The transverse-field Ising model on a triangulated polyhedron with 12 vertices, at Γ = 1.5

With Pauli matrices on 12 sites, H = C − Γ Σ Xᵢ and C = Σ J ZᵢZⱼ over 30 bonds:
J = 2 on 2–5, 5–6, 8–9, 9–10, 9–11, 10–11
J = 1 on 1–2, 1–3, 1–11, 1–12, 2–4, 3–12, 4–6, 5–11, 6–7, 6–8, 7–8, 7–10, 7–12, 8–10, 10–12, 11–12
J = −1 on 2–3, 2–11, 3–4, 3–6, 4–5, 5–8, 5–9, 6–12
Bound the lowest energy E₀.

Bounds are rounded outwards (lower ones down, upper ones up), and the values g(b) are rounded down before they are summed. Errors come from the printed bounds.

C is least, −20, in 2 configurations, such as {1,4,5,7,9,10} down, which frustrates 3–4, 3–12, 5–8, 6–8, 7–10, 9–10, 11–12. So −20 − 12×1.5 = −38 ≤ E₀ ≤ −20. Give each site half of its bonds' energy, of size at most ½Σ|J|. Xᵢ anticommutes with that, so E₀ ≥ −3×√(1.5² + 2²) − √(1.5² + 2.5²) − 3×√(1.5² + 3²) − 3×√(1.5² + 3.5²) − 2×√(1.5² + 4²) ≥ −40.446. That ignores frustration. Sharing out only 0.3C, and bounding the rest by C's minimum, E₀ ≥ −0.7×20 − 3×√(1.5² + 0.6²) − √(1.5² + 0.75²) − 3×√(1.5² + 0.9²) − 3×√(1.5² + 1.05²) − 2×√(1.5² + 1.2²) ≥ −35.107.

No off-diagonal element is positive, so E₀ ≥ min Hψ/ψ over configurations, for any ψ > 0 (Barta). Take ψ = r^(C/2) with r = 0.802. If flipping site i raises C by 2bᵢ, then Hψ/ψ = Σ g(bᵢ) with g(b) = −b/2 − 1.5×0.802ᵇ, which is at least −4.257 at b = 8, −3.821 at 7, −3.4 at 6, −2.998 at 5, −2.621 at 4, −2.274 at 3, −1.965 at 2, −1.703 at 1, −1.5 at 0, −1.371 at −1, −1.333 at −2, −1.408 at −3, −1.626 at −4, −2.021 at −5, −2.637 at −6, −3.529 at −7, −4.764 at −8. The worst configuration at 8 of the 23 values of C:
C | configurations | down spins of the worst | Hψ/ψ
−20 | 2 | {1,4,5,7,9,10} | 3g(6) + g(5) + g(4) + g(3) + 4g(2) + 2g(1) ≥ −29.359
−18 | 18 | {1,4,5,7,9} | g(7) + 2g(6) + g(5) + 2g(4) + 2g(2) + g(1) + 2g(0) + g(−1) ≥ −28.865
−16 | 24 | {1,4,5,7,8,9,10} | g(8) + g(7) + 2g(6) + g(4) + 2g(2) + g(1) + g(0) + 2g(−1) + g(−2) ≥ −28.707
−6 | 374 | {2,6,11} | 2g(8) + 2g(4) + g(3) + g(0) + g(−1) + 2g(−2) + 2g(−3) + g(−4) ≥ −26.009
2 | 476 | {3,4,5,7} | 3g(4) + g(3) + g(2) + g(1) + g(0) + g(−2) + 2g(−4) + g(−5) + g(−7) ≥ −25.44
4 | 440 | {2,3,6} | g(6) + g(5) + g(4) + g(3) + g(2) + g(0) + 2g(−2) + g(−4) + g(−5) + g(−7) + g(−8) ≥ −29.364
10 | 144 | {2,6} | g(6) + g(4) + g(3) + g(2) + 3g(−2) + g(−3) + g(−5) + g(−6) + g(−7) + g(−8) ≥ −28.618
26 | 2 | {2,4,5,6} | 3g(−2) + g(−3) + 3g(−4) + g(−5) + 2g(−6) + 2g(−7) ≥ −24.638
The other 15 values of C give at least −27.938, so Barta's bound is E₀ ≥ −29.364.

The eigenvector certifies −26.00188 ≤ E₀ ≤ −26.00187. It has mean X ≈ 0.62, and weight ≈ 0.13 on the 2 minima of C. Optimized Barta and Rayleigh bounds, with sizes counted after symmetry, and errors from that upper end relative to the 6.00187 that it gains below −20:
  log ψ ∝ C (1 parameter): −29.356 (56%) and −25.278 (12%)
  a weight per bond (30 parameters, 0.2 s): −27.307 (22%) and −25.735 (4.4%)
  + ZᵢZⱼ at distance 2 (62 parameters, 0.5 s): −26.696 (12%) and −25.924 (1.3%)
  + all ZᵢZⱼ (66 parameters, 0.3 s): −26.638 (11%) and −25.926 (1.3%)
  + any function of each bᵢ (112 parameters, 6 s): −26.203 (3.4%) and −25.986 (0.26%)
Minimizing ⟨H⟩ subject only to ⟨O†O⟩ ≥ 0 needs no enumeration. It gives −26.878 (15%; 210 moments) with O spanned by 1 and single Paulis and −26.871 (14%; 786 moments, 0.2 s) with bond ZZ too.

The two simple lower bounds at other fields, each retuned, with wC shared out among the sites and the rest bounded by C's minimum:
Γ | w | anticommutation ≥ | r | Barta ≥ | E₀ ≤
0.25 | 0.05 | −22.52 | 0.62 | −20.86 | −20.16
1 | 0.2 | −30.08 | 0.7581 | −25.41 | −22.75
3 | 0.65 | −50.19 | 0.8725 | −43.59 | −39.94
10 | 1 | −125.55 | 0.9531 | −122.89 | −121.17